Ising model on the fcc lattice of corners and face centres, with J₁, J₁′, J₂, Y and h

The infinite fcc lattice of corners and face centres consists of the integer points (x, y, z) with no odd coordinate (type A) or two (type B), with metric R² = x² + y² + z². Each site has a spin σ = ±1, and H = Σ J σᵢσⱼ + Σ Y σᵢσⱼσₖσₗ − Σ h σᵢ, counting each pair once, with couplings labelled by symmetry class. Y acts on every image of the regular tetrahedron (0,0,0), (1,1,0), (1,0,1), (0,1,1) (2 per site).

class | R² | example | pairs per site
1 | 2 | (0,0,0) to (1,1,0), A–B | 3
1′ | 2 | (1,1,0) to (1,0,1), B–B | 3
2 | 4 | (−1,1,0) to (1,1,0), B–B, ends share 2 class-1 neighbours | 3/2

Bound the ground-state energy per site, E₀, for (J₁, J₁′, J₂, Y, h) = (6, 3, 3, −1, 3), (−4, 4, 2, −1, 2) and (3, 1, 2, −1, 6).

With spatial averages M = ⟨σ⟩, C = ⟨σᵢσⱼ⟩ and U = ⟨σᵢσⱼσₖσₗ⟩, the energy per site is E = 3J₁C₁ + 3J₁′C₁′ + (3/2)J₂C₂ + 2YU − (1/4)hM_A − (3/4)hM_B. An inequality that holds in every state of a small cluster can be averaged over all the cluster's symmetry images. That makes it a linear constraint on these moments in any configuration, periodic or not. Below, a, b, c, … are the values on a cluster's sites, in order, and brackets give the classes of their pairs. Each step adds a constraint that the last optimum violates, and minimizes E again. The steps were picked from a wider search, with the final certificate known.

For (6, 3, 3, −1, 3), E = −(3/4)M_A − (9/4)M_B + 18C₁ + 9C₁′ + (9/2)C₂ − 2U. Term by term, E ≥ −73/2 at the moments (M_A, M_B, C₁, C₁′, C₂, U) = (1, 1, −1, −1, −1, 1).
On the pair a (1,1,0), b (1,0,1) [types BB; in class 1′], L₁ = ⟨(1−a)(1−b)⟩ = 1 − 2M_B + C₁′ ≥ 0. It was −2 at the last optimum; now linear programming gives E ≥ −137/4 at (1, 0, −1, −1, −1, 1).
On (0,0,0), (1,1,0) [types AB; in class 1], L₂ = ⟨(1−a)(1−b)⟩ = 1 − M_A − M_B + C₁ ≥ 0. It was −1; now E ≥ −67/2 at (0, 0, −1, −1, −1, 1).
On the equilateral triangle a (0,0,0), b (1,1,0), c (1,0,1) [types ABB; ab, ac in class 1; bc in 1′], ⟨(a+b+c)²⟩ = 3 + 4C₁ + 2C₁′ ≥ 1, as the sum is odd, so L₃ = 1 + 2C₁ + C₁′ ≥ 0. It was −2; now E ≥ −17 at (−1, 1, −1, 1, −1, 1).
On (0,0,0), (−1,1,0), (1,1,0) [types ABB; ab, ac in 1; bc in 2], (a+b+c)² ≥ 1 gives L₄ = 1 + 2C₁ + C₂ ≥ 0. It was −2; now E ≥ −65/4 at (1, 0, 0, −1, −1, 1).
On (1,1,0), (1,0,1), (0,1,1) [types BBB; all pairs in class 1′], (a+b+c)² ≥ 1 gives L₅ = 1 + 3C₁′ ≥ 0. It was −2; now E ≥ −27/2 at (1/3, 1/3, −1/3, −1/3, −1/3, 1).
On the regular tetrahedron a (0,0,0), b (1,1,0), c (1,0,1), d (0,1,1) [types ABBB; ab, ac, ad in 1; bc, bd, cd in 1′], ⟨(a+b+c+d−1)²⟩ = 5 − 2M_A − 6M_B + 6C₁ + 6C₁′ ≥ 1, so L₆ = 2 − M_A − 3M_B + 3C₁ + 3C₁′ ≥ 0. It was −4/3; now E ≥ −25/2 at (1, −1/3, −1/3, −1/3, −1/3, 1).
On a (1,0,−1), b (1,−1,0), c (0,0,0), d (1,1,0), e (1,0,1) [types BBABB; ac, bc, cd, ce in 1; ab, ad, be, de in 1′; ae, bd in 2], ⟨(a+b+c+d+e)²⟩ = 5 + 8C₁ + 8C₁′ + 4C₂ ≥ 1, so L₇ = 1 + 2C₁ + 2C₁′ + C₂ ≥ 0. It was −2/3; now E ≥ −91/8 at (1/2, 0, −1/2, 0, 0, 1).
On the regular tetrahedron a (0,0,0), b (1,1,0), c (1,0,1), d (0,1,1) [types ABBB], add these lines, whose means follow the arrows:
  ab + ac + ad → 3C₁
  −(bc + bd + cd) → −3C₁′
  −3abcd → −3U
Over 2⁴ states the least sum is −3, so L₈ = 1 + C₁ − C₁′ − U ≥ 0. It was −1/2; now E ≥ −83/8 at (1/2, 0, −1/2, 0, 0, 1/2).
The certificate is E + 83/8 = (19/8)L₃ + (21/16)L₄ + (3/4)L₆ + (51/16)L₇ + 2L₈, in which no term is negative. From above, a search of periodic cells suggests σ = −1 only at (0,0,0), (2,0,0), (0,2,0), (2,2,0), (3,3,0), (0,1,1), (2,1,1), (0,0,2), (2,0,2), (0,2,2), (2,2,2), (3,3,2), (1,0,3), (1,2,3), with periods (4,0,0), (0,4,0), (0,0,4) (32-site cell). Per cell 72 of 96, 48 of 96 and 24 of 48 pairs are antiparallel, and the moments are (−1, 1/2, −1/2, 0, 0, 1/2), so E₀ = −83/8.
Relative to the ordering energy (a uniformly random configuration’s energy minus this one’s), 83/8, the gap went 252%, 230%, 223%, 64%, 57%, 30%, 20%, 9.6%, 0, and dropping one constraint reopens it to 23% (L₃), 25% (L₄), 7.2% (L₆), 20% (L₇) or 9.6% (L₈). The simpler choice of σ = −1 only where 2x + z ≡ 0, 1 mod 4 (8-site cell) has moments (0, 0, −1/3, −1/3, 1/3, 1), so the certificate's nonzero term is L₄ = 2/3, and it lies (21/16)·(2/3) = 7/8 above the lower bound.

For (−4, 4, 2, −1, 2), E = −(1/2)M_A − (3/2)M_B − 12C₁ + 12C₁′ + 3C₂ − 2U. With L₁ to L₈, E ≥ −22 at (1, 1/3, 1, −1/3, −1, 1).
On (−1,1,0), (1,1,0) [types BB; in class 2], L₉ = ⟨(1−a)(1−b)⟩ = 1 − 2M_B + C₂ ≥ 0. It was −2/3; now E ≥ −43/2 at (1, 0, 1, −1/3, −1, 1).
On the sites of L₂, L₁₀ = ⟨(1−a)(1+b)⟩ = 1 − M_A + M_B − C₁ ≥ 0. It was −1; now E ≥ −21 at (0, 0, 1, −1/3, −1, 1).
On the sites of L₃, (b+c−a)² ≥ 1 gives L₁₁ = 1 − 2C₁ + C₁′ ≥ 0. It was −4/3; now E ≥ −40/3 at (2/3, 0, 1/3, −1/3, −1, 1).
On (1,−1,0), (1,1,0), (1,0,1) [types BBB; ac, bc in 1′; ab in 2], (a+b+c)² ≥ 1 gives L₁₂ = 1 + 2C₁′ + C₂ ≥ 0. It was −2/3; now E ≥ −12 at (1, 1/3, 1/3, −1/3, −1/3, 1).
On the regular tetrahedron a (0,0,0), b (1,1,0), c (1,0,1), d (0,1,1) [types ABBB; ab, ac, ad in 1; bc, bd, cd in 1′; abcd in U], ⟨(1−a)(1+b)(1+c)(1+d) + (1+a)(1−b)(1−c)(1−d)⟩ = 2 − 6C₁ + 6C₁′ − 2U, so L₁₃ = 1 − 3C₁ + 3C₁′ − U ≥ 0. It was −2; now E ≥ −33/4 at (1/2, 0, 1/2, 0, −1, −1/2).
On the sites of L₇, ⟨(a+b−c+d+e)²⟩ = 5 − 8C₁ + 8C₁′ + 4C₂ ≥ 1, so L₁₄ = 1 − 2C₁ + 2C₁′ + C₂ ≥ 0. It was −1; now E ≥ −25/4 at (1, 1/2, 1/2, 0, 0, −1/2).
The certificate is E + 25/4 = (5/8)L₁ + (3/8)L₉ + (1/2)L₁₀ + (1/8)L₁₁ + 2L₁₃ + (21/8)L₁₄. Take σ = −1 only at (3,3,0), (0,1,1), (2,1,1), (3,3,2), (1,0,3), (1,2,3), with periods (4,0,0), (0,4,0), (0,0,4) (32-site cell). Per cell 24 of 96, 48 of 96 and 24 of 48 pairs are antiparallel, which matches the optimum, so E₀ = −25/4.
Relative to the ordering energy, 25/4, the gap went 252%, 244%, 236%, 113%, 92%, 32%, 0, and dropping one constraint reopens it to 0.80% (L₁), 12% (L₉), 1.3% (L₁₁), 60% (L₁₃) or 32% (L₁₄). Dropping just L₁₀ costs nothing. For general couplings the multipliers are (12J₁ + 24J₁′ − 12J₂ + 24Y + 5h)/16 on L₁, (12J₂ + 3h − 12J₁ − 24J₁′ − 24Y)/16 on L₉, h/4 on L₁₀, (24Y + h − 36J₁ − 24J₁′ − 12J₂)/16 on L₁₁, −2Y on L₁₃ and (12J₁ + 24J₁′ + 12J₂ + 24Y − 3h)/16 on L₁₄. Varying h alone, the proof holds for 0 ≤ h ≤ 16. Above 16 the structure is beaten by σ = +1 everywhere, with moments (1, 1, 1, 1, 1, 1).

For (3, 1, 2, −1, 6), E = −(3/2)M_A − (9/2)M_B + 9C₁ + 3C₁′ + 3C₂ − 2U. With L₁ to L₁₄, E ≥ −57/8 at (1/2, 1/4, −1/4, 0, −1/2, 3/4).
On the tetrahedron a (1,−1,0), b (0,0,0), c (1,1,0), d (1,0,1) [types BABB; ab, bc, bd in 1; ad, cd in 1′; ac in 2], ⟨(a+b+c+d−1)²⟩ = 5 − 2M_A − 6M_B + 6C₁ + 4C₁′ + 2C₂ ≥ 1, so L₁₅ = 2 − M_A − 3M_B + 3C₁ + 2C₁′ + C₂ ≥ 0. It was −1/2; now E ≥ −13/2 at (1, 0, 0, 0, −1, 1).
The certificate is E + 13/2 = (1/4)L₂ + (1/4)L₄ + (5/4)L₇ + 2L₈ + (1/4)L₉ + (5/4)L₁₅. Take σ = −1 only at (3,1,0), (1,3,0), (1,0,1), (0,1,1), (2,1,1), (1,2,1), with periods (2,2,2), (2,−2,2), (−2,2,2) (16-site cell). Per cell 24 of 48, 24 of 48 and 24 of 24 pairs are antiparallel, which matches the optimum, so E₀ = −13/2.
Relative to the ordering energy, 13/2, the gap went 9.6%, 0, and dropping one constraint reopens it to 7.7% (L₄), 7.7% (L₇), 23% (L₈) or 9.6% (L₁₅). Dropping just L₂ or L₉ costs nothing. As M_B = (1/2)L₂ + (1/2)L₇ − (1/2)L₁₅, any configuration within ε of E₀ has −(2/5)ε ≤ M_B ≤ 2ε.

The searches whose results were kept took 0.9 s.